Three lower bounds compared for a hindered plane rotor

(a) A plane rotor has H = −d²/dθ² + V with V = (1/2) cos θ − (1/10) cos 3θ, on 2π-periodic functions and in units of its rotational constant. E₀ is its lowest energy. Bound E₀ by a solvable potential, by a factorization and by Temple's inequality.
(b) As in (a), with V = (1/2) cos θ − (1/5) cos 3θ.

Bounds are rounded outwards (lower ones down, upper ones up), and energy variances are rounded up. Gaps, percentages and ratios of misses come from the rounded numbers as printed.

(a) The ground state has no node, so work among states even in θ. With c = cos θ ∈ [−1, 1], V = 4c/5 − 2c³/5.

Without V, level n is n². Since
  V + 7/16 = −2c³/5 + 4c/5 + 7/16 = (c + 5/6)²(41/75 − 2c/5) + (3/25)(c + 25/36)² ≥ 0
min–max gives E₀ ≥ −7/16.

For real W(θ), integrating ‖ψ′ + Wψ‖² by parts gives H = A†A + U, with A = d/dθ + W and U = V + W′ − W². As A†A ≥ 0, E₀ ≥ inf U, and a number lies under U if the difference can be written with no negative term. With W = (kc² + bc + a) sin θ, U = k²c⁶ + 2bkc⁵ + (2ak + b² − k²)c⁴ + (2ab − 2bk + 3k − 2/5)c³ + (a² − 2ak − b² + 2b)c² + (−2ab + a − 2k + 4/5)c − a² − b, and inf U is largest near a = −0.484, b = −0.119 and k = 0.0842. For W = (2c²/25 − 3c/25 − 12/25) sin θ,
  W′ = 6c³/25 − 6c²/25 − 16c/25 + 3/25 and W² = −4c⁶/625 + 12c⁵/625 + 43c⁴/625 − 84c³/625 − 183c²/625 + 72c/625 + 144/625
  U = 4c⁶/625 − 12c⁵/625 − 43c⁴/625 − 16c³/625 + 33c²/625 + 28c/625 − 69/625
  U + 3/25 = (c + 1)(1 − c)(c + 1/2)²[(c + 1)(4/125 − 4c/625) + 4/625] ≥ 0
so E₀ ≥ −3/25 = −0.12.

Let E₁ be the next level in this sector. Without V, level n is n². Since
  V + 7/16 = −2c³/5 + 4c/5 + 7/16 = (c + 5/6)²(41/75 − 2c/5) + (3/25)(c + 25/36)² ≥ 0
min–max gives E₁ ≥ 1 − 7/16 = 9/16 > 11/20. If E₁ ≥ ρ, then (H − E₀)(H − ρ) ≥ 0, so a state of mean energy η < ρ and variance σ² gives Temple's bounds η − σ²/(ρ − η) ≤ E₀ ≤ η.

For ψ = 1 − c/2 + c²/20, Hψ = −c⁵/50 + c⁴/5 − 9c³/25 − c²/5 + 3c/10 − 1/10. Averaging over the normalized measure, ⟨cⁿ⁺²⟩/⟨cⁿ⟩ = (n + 1)/(n + 2) and odd moments vanish, so ⟨c²⟩ = 1/2, ⟨c⁴⟩ = 3/8, ⟨c⁶⟩ = 5/16, ⟨c⁸⟩ = 35/128 and ⟨c¹⁰⟩ = 63/256. Then
  ‖ψ‖² = ⟨c⁴/400 − c³/20 + 7c²/20 − c + 1⟩ = 3/3200 + 7/40 + 1 = 3763/3200
  (ψ, Hψ) = ⟨−c⁷/1000 + c⁶/50 − 69c⁵/500 + 37c⁴/100 − 49c³/200 − 71c²/200 + 7c/20 − 1/10⟩ = 1/160 + 111/800 − 71/400 − 1/10 = −53/400
  ‖Hψ‖² = ⟨c¹⁰/2500 − c⁹/125 + 34c⁸/625 − 17c⁷/125 + 47c⁶/1250 + 67c⁵/250 − 27c⁴/125 − 6c³/125 + 13c²/100 − 3c/50 + 1/100⟩ = 63/640000 + 119/8000 + 47/4000 − 81/1000 + 13/200 + 1/100 = 13263/640000
so η = (−53/400)/(3763/3200) = −8/71 and σ² = (13263/640000)/(3763/3200) − (8/71)² < 0.00493. Thus E₀ ≥ −8/71 − 0.00493/(11/20 + 8/71) > −0.1202.

So −0.1200 ≤ E₀ ≤ −0.1126, a gap of 2.3% of the zero-point energy (0.322). Numerically (uncertified) E₀ ≈ −0.11373. On the same scale the lower bounds −0.4375, −0.1200 and −0.1202 miss it by 101%, 1.9% and 2.0%, and the upper by 0.35%.

(b) With c = cos θ ∈ [−1, 1], V = 11c/10 − 4c³/5.

Without V, level n is n². Since
  V + 1/2 = −4c³/5 + 11c/10 + 1/2 = (c + 2/3)²(119/120 − 4c/5) + (3/40)(c + 8/9)² ≥ 0
min–max gives E₀ ≥ −1/2.

With W = (kc² + bc + a) sin θ, U = k²c⁶ + 2bkc⁵ + (2ak + b² − k²)c⁴ + (2ab − 2bk + 3k − 4/5)c³ + (a² − 2ak − b² + 2b)c² + (−2ab + a − 2k + 11/10)c − a² − b, and inf U is largest near a = −0.496, b = −0.129 and k = 0.196. For W = (39c²/200 − c/8 − 49/100) sin θ,
  W′ = 117c³/200 − c²/4 − 22c/25 + 1/8 and W² = −1521c⁶/40000 + 39c⁵/800 + 427c⁴/2000 − 137c³/800 − 16623c²/40000 + 49c/400 + 2401/10000
  U = 1521c⁶/40000 − 39c⁵/800 − 427c⁴/2000 − 7c³/160 + 6623c²/40000 + 39c/400 − 1151/10000
  U + 13/100 = (c + 1)[(c + 1/3)²[(1 − c)[(c + 1)(897/8000 − 1521c/40000) + 727/40000] + 971/420000] + (121/420000)(c + 25/33)²] ≥ 0
so E₀ ≥ −13/100 = −0.13.

Without V, level n is n². Since
  V + 1/2 = −4c³/5 + 11c/10 + 1/2 = (c + 2/3)²(119/120 − 4c/5) + (3/40)(c + 8/9)² ≥ 0
min–max gives E₁ ≥ 1 − 1/2 = 1/2.

For ψ = 1 − c/3, Hψ = 4c⁴/15 − 4c³/5 − 11c²/30 + 23c/30. Averaging over the normalized measure, ⟨cⁿ⁺²⟩/⟨cⁿ⟩ = (n + 1)/(n + 2) and odd moments vanish, so ⟨c²⟩ = 1/2, ⟨c⁴⟩ = 3/8, ⟨c⁶⟩ = 5/16 and ⟨c⁸⟩ = 35/128. Then
  ‖ψ‖² = ⟨c²/9 − 2c/3 + 1⟩ = 1/18 + 1 = 19/18
  (ψ, Hψ) = ⟨−4c⁵/45 + 8c⁴/15 − 61c³/90 − 28c²/45 + 23c/30⟩ = 1/5 − 14/45 = −1/9
  ‖Hψ‖² = ⟨16c⁸/225 − 32c⁷/75 + 4c⁶/9 + 224c⁵/225 − 983c⁴/900 − 253c³/450 + 529c²/900⟩ = 7/360 + 5/36 − 983/2400 + 529/1800 = 307/7200
so η = (−1/9)/(19/18) = −2/19 and σ² = (307/7200)/(19/18) − (2/19)² < 0.0294. Thus E₀ ≥ −2/19 − 0.0294/(1/2 + 2/19) > −0.1539.

So −0.1300 ≤ E₀ ≤ −0.1052, a gap of 6.5% of the zero-point energy (0.382). Numerically (uncertified) E₀ ≈ −0.11486. On the same scale the lower bounds −0.5000, −0.1300 and −0.1539 miss it by 101%, 4.0% and 10%, and the upper by 2.5%. Here the factorization comes 0.03904/0.01514 ≈ 2.6 times closer than Temple's inequality.